Anisotropic Rabi model with a Kerr term: which of two sectors lies lower

A doublet (σz = ±1, σ₊ = σ₋† = |↑⟩⟨↓|) couples to an untruncated oscillator a. In units of a's quantum,
H = a†a + 2.5σz + 0.5a†²a² + 0.8(aσ₊ + a†σ₋) + 1.5(a†σ₊ + aσ₋).
E₁ is the lowest energy among the states that H connects to |0,↓⟩ (no quanta), and E₂ the same for |0,↑⟩. Enclose E₂ − E₁.

Bounds are rounded outwards (lower ones down, upper ones up), and pivots are rounded down. Gaps come from the printed numbers.

First sector. aσ₊ annihilates |0,↓⟩, and a†σ₊ and a†σ₋ alternately generate |0,↓⟩, |1,↑⟩, |2,↓⟩, |3,↑⟩, |4,↓⟩, …. In this chain d(n) = ⟨n|H|n⟩ and β(n) = ⟨n−1|H|n⟩², counting sites from 0.
|2j,↓⟩: d(2j) = 2j − 2.5 + 0.5(2j)(2j−1) = 2j² + j − 2.5, β(2j) = 0.64(2j).
|2j+1,↑⟩: d(2j+1) = (2j+1) + 2.5 + 0.5(2j+1)(2j) = 2j² + 3j + 3.5, β(2j+1) = 2.25(2j+1).
Thus d = −2.5, 3.5, 0.5, 8.5, 7.5, 17.5, 18.5, 30.5, … and β = 0, 2.25, 1.28, 6.75, 2.56, 11.25, 3.84, 15.75, ….

Second sector. aσ₋ annihilates |0,↑⟩, and a†σ₋ and a†σ₊ alternately generate |0,↑⟩, |1,↓⟩, |2,↑⟩, |3,↓⟩, |4,↑⟩, ….
|2j,↑⟩: d(2j) = 2j + 2.5 + 0.5(2j)(2j−1) = 2j² + j + 2.5, β(2j) = 2.25(2j).
|2j+1,↓⟩: d(2j+1) = (2j+1) − 2.5 + 0.5(2j+1)(2j) = 2j² + 3j − 1.5, β(2j+1) = 0.64(2j+1).
Thus d = 2.5, −1.5, 5.5, 3.5, 12.5, 12.5, 23.5, 25.5, … and β = 0, 0.64, 4.5, 1.92, 9, 3.2, 13.5, 4.48, ….

In the first sector, ψ = (50, −13, 5, −1) has Σψ² = 2695 and Σdψ² = −6250 + 591.5 + 12.5 + 8.5 = −5637.5, and the links subtract 2(650√2.25 + 65√1.28 + 5√6.75) ≥ 2123, so ⟨H⟩ ≤ (−5637.5 − 2123)/2695 ≤ −2.879. For any weight q > 0, a link can lower the energy by at most qψ(n)² + (β/q)ψ(n−1)², by a completed square. So H ≥ diag R, with R(n) = d(n) − q(n) − β(n+1)/q(n+1) and q(0) = 0. In the second sector, q(2j) = 3(2j) and q(2j+1) = 1.6(2j+1) give
R(2j) = 2j² + j + 2.5 − 3(2j) − 0.4 = 2j² − 5j + 2.1,
R(2j+1) = 2j² + 3j − 1.5 − 1.6(2j+1) − 0.75 = 2j² − 0.2j − 3.85.
Beyond site 3, R(n) ≥ R(4) = 0.1 ≥ x = −2.247, so there the pivots of H − x, eliminated inwards by p(n) = d(n) − x − β(n+1)/p(n+1), are at least q(n). From q(4) = 12, rounding down:
p(3): 5.747 − 9/12 → 4.997
p(2): 7.747 − 1.92/4.997 → 7.362
p(1): 0.747 − 4.5/7.362 → 0.135
p(0): 4.747 − 0.64/0.135 → 0.006
All are positive, so E₂ ≥ −2.247 > −2.879 ≥ E₁.

Conversely, for E₂, ψ = (8, −50, 14, −3) has Σψ² = 2769 and Σdψ² = 160 − 3750 + 1078 + 31.5 = −2480.5, and the links subtract 2(400√0.64 + 700√4.5 + 42√1.92) ≥ 3726.2, so ⟨H⟩ ≤ (−2480.5 − 3726.2)/2769 ≤ −2.241. For E₁, q(2j) = 1.25(2j) and q(2j+1) = 3(2j+1) give
R(2j) = 2j² + j − 2.5 − 1.25(2j) − 0.75 = 2j² − 1.5j − 3.25,
R(2j+1) = 2j² + 3j + 3.5 − 3(2j+1) − 0.512 = 2j² − 3j − 0.012.
Beyond site 3, R(n) ≥ R(4) = 1.75 ≥ x = −2.882, and from q(4) = 5:
p(3): 11.382 − 2.56/5 → 10.87
p(2): 3.382 − 6.75/10.87 → 2.761
p(1): 6.382 − 1.28/2.761 → 5.918
p(0): 0.382 − 2.25/5.918 → 0.001
Hence 0.632 ≤ E₂ − E₁ ≤ −2.241 + 2.882 = 0.641.

With more digits, and the two gaps' sum relative to the splitting of about 0.635:
last site kept | E₁ | E₂ | both gaps/splitting | decided | time
1 | [−2.884, −2.854] | [−2.39, −1.65] | 1.2 | yes | 5 ms
2 | [−2.8817, −2.8752] | [−2.248, −2.218] | 0.057 | yes | 7 ms
3 | [−2.88030, −2.88002] | [−2.2462, −2.2424] | 0.0064 | yes | 5 ms
4 | [−2.880162, −2.880150] | [−2.245427, −2.245334] | 1.7e-4 | yes | 7 ms
5 | [−2.88015861, −2.88015839] | [−2.2453865, −2.2453837] | 4.8e-6 | yes | 8 ms
So 0.6347718 ≤ E₂ − E₁ ≤ 0.6347750 from the last row, against 1 without the coupling. The last row's upper states have ⟨a†a⟩ ≈ 0.0813 and ⟨σz⟩ ≈ −0.879, against ⟨a†a⟩ ≈ 1.06 and ⟨σz⟩ ≈ −0.800 (uncertified).

With the couplings scaled by λ:
λ | E₂ − E₁
0.25 | [0.973, 0.974]
0.5 | [0.897, 0.898]
0.75 | [0.780, 0.781]
1 | [0.634, 0.635]
1.25 | [0.474, 0.475]
1.5 | [0.314, 0.315]
2 | [0.0558, 0.0559]